Ground-space overlaps and the gap of a 5-state chain with a matrix-product ground state

On an infinite chain with the states |0⟩, |1⟩, |2⟩, |3⟩, |4⟩, Ω has amplitudes ⋯A(s₁)A(s₂)⋯, where
A(0) = [[0,1,0], [0,0,0], [0,0,0]]
A(1) = [[0,0,0], [0,0,0], [0,0,1]]
A(2) = [[0,1,0], [−2,0,−1], [0,1,0]]
A(3) = [[0,0,0], [0,1,0], [−2,0,1]]
A(4) = [[0,0,0], [1,0,−2], [0,−1,0]]
In H = Σhᵢ, each h projects 2 adjacent sites on the kernel of their density matrix in Ω. Bound the bulk gap Δ.

All bounds are rounded outwards (lower ones down, upper ones up). Percentages come from the printed bounds.

The entries of A(s₁)A(s₂) give the 2-site states that occur in Ω:
(1,1): −2|02⟩ + |04⟩ − 2|22⟩ + |24⟩
(1,2): |03⟩ + |23⟩
(1,3): −|02⟩ − 2|04⟩ − |22⟩ − 2|24⟩
(2,1): 2|23⟩ − 2|32⟩ + |34⟩ + 4|43⟩
(2,2): −2|20⟩ − 3|22⟩ + |24⟩ + |33⟩ + |40⟩ − |42⟩ + 2|44⟩
(2,3): −|21⟩ − |23⟩ − |32⟩ − 2|34⟩ − 2|41⟩ − 2|43⟩
(3,1): −2|13⟩ − 2|22⟩ + |24⟩ − 2|33⟩ + 2|42⟩ − |44⟩
(3,2): |12⟩ − |14⟩ + |23⟩ − 2|30⟩ − |32⟩ − |34⟩ − |43⟩
(3,3): |11⟩ + |13⟩ − |22⟩ − 2|24⟩ + |31⟩ + |33⟩ + |42⟩ + 2|44⟩
They span 9 of 25 dimensions. Products of length 2 span all 3×3 matrices and 3 sites have exactly 9 zero-energy states. So on any longer stretch those differ only by their end indices, and Ω is the infinite chain's only one.

Lower bounds. Let εₘ be the least nonzero level of m consecutive terms with open ends. Terms more than 1 apart commute, so their products are ≥ 0, and ‖h‖ ≤ 1. Squaring the block and adding its translates, as Knabe did, then gives Δ ≥ (mεₘ − 1)/(m − 1), which no length below makes positive. A semidefinite program also finds a γ for which H² − γH splits into positive m-term pieces and positive distant products, so Δ ≥ γ.
m | largest matrix | εₘ ≥ | unknowns in the program | γ | seconds
2 | 61 | 0.0399 | 52 | fails (≈ −0.54) | 0.09
3 | 309 | 0.0627 | 3143 | 0.00386 | 14

The transfer map E(X) = ΣA(s)XA(s)ᵀ is [[0,0,2,0,0], [0,0,1,0,0], [5,0,1,0,5], [0,0,1,0,0], [4,−2,2,−2,2]] on X₁₁,X₁₃,X₂₂,X₃₁,X₃₃ and [[0,−2,−1,0], [−2,0,0,−1], [−3,−2,1,1], [−2,−3,1,1]] on X₁₂,X₂₁,X₂₃,X₃₂. From (x + 3)²x³(x − 3)(x − 6)(x² − 2x − 1) = 0 its top eigenvalue is λ = 6, with left eigenvector L = [[20,0,−5], [0,12,0], [−5,0,15]] and right R = [[2,0,1], [0,6,0], [1,0,4]]. The next in modulus is 3, so the correlation length is 1.44.

Inner products of n-site ground states are entries of Eⁿ, here block by block:
E²: [[10,0,2,0,10], [5,0,1,0,5], [25,−10,21,−10,15], [5,0,1,0,5], [18,−4,10,−4,14]]; [[7,2,−1,1], [2,7,1,−1], [−1,1,5,4], [1,−1,4,5]]
E³: [[50,−20,42,−20,30], [25,−10,21,−10,15], [165,−30,81,−30,135], [25,−10,21,−10,15], [106,−28,66,−28,78]]; [[−3,−15,−7,−2], [−15,−3,−2,−7], [−25,−20,10,8], [−20,−25,8,10]]
They fix δ = ‖G_XY G_YZ − G_XYZ‖, where G projects on the zero-energy states of adjacent stretches X, Y, Z. Following Fannes, Nachtergaele and Werner, cover the chain by blocks XY of m terms, s = |X| = |Z| sites apart. Each is at least εₘ(1 − G), and those projectors add up to an operator with gap at least 1 − 2δ. Averaging over the s placements gives Δ ≥ (s/m)εₘ(1 − 2δ):
2+1+2 sites: δ ≤ 0.828, no bound
2+2+2 sites: δ ≤ 0.394, Δ ≥ (2/3)·0.0627·0.212 ≥ 0.00886
Nachtergaele's martingale method instead sorts an excitation by the leftmost site Z at which it leaves the ground space. If YZ has n sites and m terms, X is infinite and δ√n < 1, then Δ ≥ εₘ(1 − δ√n)²/m:
∞+2+1 sites: δ ≤ 0.396, δ√3 ≤ 0.686, Δ ≥ 0.0399·0.314²/2 ≥ 0.00196
∞+3+1 sites: δ ≤ 0.214, δ√4 ≤ 0.428, Δ ≥ 0.0627·0.572²/3 ≥ 0.00683

One site has density matrix [[20,0,15,0,5], [0,10,0,5,0], [15,0,57,0,4], [0,5,0,32,0], [5,0,4,0,43]]/162. A single mode Σₓe^(ikx)(Oₓ − ⟨O⟩)Ω is orthogonal to Ω, so Δ is at most its energy f/S, where f and S are the Fourier sums over all x of ⟨O₀†HOₓ⟩ and of the connected Cₓ = ⟨O₀†Oₓ⟩. Cₓ and S come from unrounded values. The 9 best distinct bounds from the |s⟩⟨t|, with k the best multiple of π/2 or π/3 for each O:
O | ⟨O⟩ | C₀, C₁, C₂ | f | k | S | Δ ≤
|2⟩⟨0| | 5/54 | 335/2916, −25/2916, 25/5832 | 0.0837 + (55/23571) cos k | π | 145/972 | 0.546
|2⟩⟨2| | 19/54 | 665/2916, 163/2916, 25/2187 | 0.1875 + 0.01401 cos k | 0 | 0.3627 | 0.556
|2⟩⟨3| | 0 | 16/81, −1/54, 49/2916 | 0.176 + 0.00411 cos k | π | 0.292 | 0.589
|2⟩⟨4| | 2/81 | 0.265, −0.0250, 0.0132 | 0.206 − 0.00760 cos k | π | 173/486 | 0.601
|3⟩⟨2| | 0 | 19/54, −1/54, 49/2916 | 0.318 + 0.0348 cos k | π | 0.447 | 0.634
|3⟩⟨4| | 0 | 43/162, 43/972, 0.0225 | 0.2584 − 0.004213 cos k | 0 | 0.4432 | 0.574
|4⟩⟨1| | 0 | 5/81, 0, 35/11664 | 0.0657 − 0.00699 cos k | 0 | 0.0749 | 0.784
|4⟩⟨2| | 2/81 | 0.351, −0.0250, 0.0132 | 0.3236 − 0.004786 cos k | π | 215/486 | 0.743
|4⟩⟨3| | 0 | 16/81, 43/972, 0.0225 | 0.2129 + 0.01851 cos k | 0 | 0.3753 | 0.617
Optimizing a plane wave of one tensor that replaces the A's on 1, 2, 3 sites (36, 180, 900 parameters, 5 s) gives Δ ≤ 0.0615, 0.0469, 0.0457 at k = π.

So 0.00886 ≤ Δ ≤ 0.0457, a width of 81% of the upper bound. Overlapping blocks reach 19% of the upper bound, and the martingale method 15%.